A moment bootstrap for the spinless t–V model on a chain with four-rings and five sites per cell at n = 1/2

Spinless fermions move on an infinite one-dimensional lattice with sites A, B, C, D and E in each cell. Each cell's bonds, with the far end's cell offset in brackets, are of four types:
  α: A–B, B–E(1)
  β: A–C, E–C(1)
  γ: C–D
  δ: C–E, A–C(1)
Coordination numbers are 3 for A and E, 2 for B, 5 for C, and 1 for D.

  H = Σ_bonds [−t T_ij + V q_i q_j],

with T_ij = c†_i c_j + h.c. and q_i = n_i − ½. Here t = 1 and V = 1. There are n = 1/2 fermions per site, or 5/2 per cell, and e is the ground-state energy per site. Which families of operators raise the lower bound on e most?

Bounds on e are rounded outwards (lower ones down, upper ones up), and a tiny safety margin can shift even round values. Gaps and percentages come from the rounded bounds.

For any operators O_a, the matrix ⟨O_a† O_b⟩ is positive semidefinite. The expectation values (moments) of a ground state averaged over the symmetries of H, particle–hole included, obey this. So the least energy of all symmetric moments that do, and that have the given density, is a lower bound, which a sum of squares certifies. Sites are named by position, so B1 is site B of cell 1. The equations of motion
  [c(A0), H] = −[c(B0) + c(C0) + c(C1)] + [q(B0) + q(C0) + q(C1)] c(A0),
  [c(B0), H] = −[c(A0) + c(E1)] + [q(A0) + q(E1)] c(B0),
  [c(C1), H] = −[c(A0) + c(E0) + c(A1) + c(D1) + c(E1)] + [q(A0) + q(E0) + q(A1) + q(D1) + q(E1)] c(C1)
suggest which O to try.

Positive density matrices on single bonds, kept throughout, give e ≥ −1.7501. At that optimum the amplitudes g = ⟨c†_i c_j⟩ around site C have Σg² = 5 × 0.500² ≈ 1.250, above Pauli's limit ⟨n⟩(1 − ⟨n⟩) = 0.500 × 0.500 ≈ 0.250. Operators are taken from windows: those of radius 0 to 5, counted in bonds, around the sites A0 C1 hold 2, 8, 14, 19, 24 and 29 sites. Taking as O every c_i and c†_i in the largest window gives −1.0052. With windows of radius 0, 1, 2, 3 and 5 this bound is −1.7501, −1.0399, −1.0140, −1.0078 and −1.0052.

Upper bounds come from trial states. Uncorrelated sites, filled at random, have energy 0. A Hartree–Fock state in a quadrupled cell (densities that differ by up to 0.42 on equivalent sites) gives e ≤ −0.7448. A matrix-product state of bond dimension 16 gives e ≤ −0.7540. A gap is the distance from a lower bound to −0.7540, relative to the energy 0.7540 gained over the uncorrelated sites.

Each round now tries every remaining family and keeps the best. One-site operators fill the window of radius 5, and the others that of radius 4, which has 31 bonds. Here a pair i, j is a bond; a triple i, j, k is any three connected sites; l is two bonds from i. Adjoints are included. The 6-site ρ is the density matrix of the sites A0 B0 E0 C1 D1 E1. A ground state also has ⟨[H, O]⟩ = 0, which is tried for number-conserving O of low degree whose equation needs no new moments. Trials above a size limit were skipped. Each entry is the rise of the rounded lower bound, in percent of the distance 0.2512 from −1.0052 to the upper bound, and 0 stands for anything under 0.05.
family | new moments at first | round 1 | round 2 | round 3 | round 4
{n_i, c†_i c_j} | 294 | 49.4 | 3.2 | kept | kept
c_i c_j | 114 | 0 | 0 | 0 | not tried
q_i c_j | 350 | 84.0 | kept | kept | kept
q_i q_j | 112 | 0 | 0 | 0.1 | not tried
c_i c_j c_k | 341 | 0 | 0 | 0 | not tried
c†_i c_l | 653 | 0 | 0 | 1.9 | kept
6-site ρ | 203 | 51.4 | 1.6 | 1.1 | not tried
⟨[H, O]⟩ = 0 | 0 | no equations | 0 | 0.6 | 0.2
Once {n_i, c†_i c_j} is in, the gain from c†_i c_l grows from 0% to 1.9%. Once {n_i, c†_i c_j} is in, the gain from ⟨[H, O]⟩ = 0 grows from 0% to 0.6%. Most of what 6-site ρ offered in round 1 is also supplied by q_i c_j. Most of what {n_i, c†_i c_j} offered in round 1 is also supplied by q_i c_j.

In the ladder each row adds to those above it. The last columns are some uncertified means at one optimum. Sums and limits use their unrounded values.
added | moments | largest matrix | seconds for this solve alone | lower bound | gap | T_ij on α | T_ij on β | T_ij on γ | T_ij on δ | q_i q_j on δ | Σg² | Pauli's limit
bonds only | 8 | 2 | <0.1 | −1.7501 | 132% | 1.000 | 1.000 | 1.000 | 1.000 | −0.250 | 1.250 | 0.250
c_i | 40 | 29 | <0.1 | −1.0052 | 33% | 0.617 | 0.421 | 0.639 | 0.280 | −0.250 | 0.230 | 0.250
q_i c_j | 390 | 91 | 0.1 | −0.7941 | 5.3% | 0.617 | 0.360 | 0.578 | 0.253 | −0.107 | 0.180 | 0.250
{n_i, c†_i c_j} | 665 | 92 | 0.4 | −0.7861 | 4.3% | 0.600 | 0.375 | 0.586 | 0.258 | −0.095 | 0.189 | 0.250
c†_i c_l | 1539 | 200 | 4 | −0.7814 | 3.6% | 0.598 | 0.383 | 0.587 | 0.255 | −0.088 | 0.192 | 0.250
⟨[H, O]⟩ = 0 | 1539 | 200 | 3 | −0.7810 | 3.6% | 0.602 | 0.377 | 0.596 | 0.250 | −0.088 | 0.191 | 0.250
all the others at once | 2288 | 231 | 7 | −0.7803 | 3.5% | 0.603 | 0.379 | 0.601 | 0.248 | −0.085 | 0.193 | 0.250

From the bound −0.7810 after round 4, leaving out c_i costs 0.0194; q_i c_j costs 0.0155; {n_i, c†_i c_j} costs 0.0130; c†_i c_l costs 0.0036; ⟨[H, O]⟩ = 0 costs 0.0004.

The gap 0.0263 of the best bound splits among the terms of H by the difference of their uncertified means:
term | coefficient per site | mean in the bound | in the best trial state | part of the gap
T_ij on α bonds | −0.4 | 0.6034 | 0.6138 | −0.0042
q_i q_j on α bonds | 0.4 | −0.1482 | −0.1256 | 0.0090
T_ij on β bonds | −0.4 | 0.3791 | 0.3836 | −0.0018
q_i q_j on β bonds | 0.4 | −0.1064 | −0.0555 | 0.0204
T_ij on γ bonds | −0.2 | 0.6012 | 0.6763 | −0.0150
q_i q_j on γ bonds | 0.2 | −0.1613 | −0.1339 | 0.0055
T_ij on δ bonds | −0.4 | 0.2479 | 0.2529 | −0.0020
q_i q_j on δ bonds | 0.4 | −0.0845 | −0.0486 | 0.0144

Result: −0.7803 ≤ e ≤ −0.7540, a gap of 3.5%. The best mean-field energy found, −0.7448, is too high by 0.0092 to 0.0355.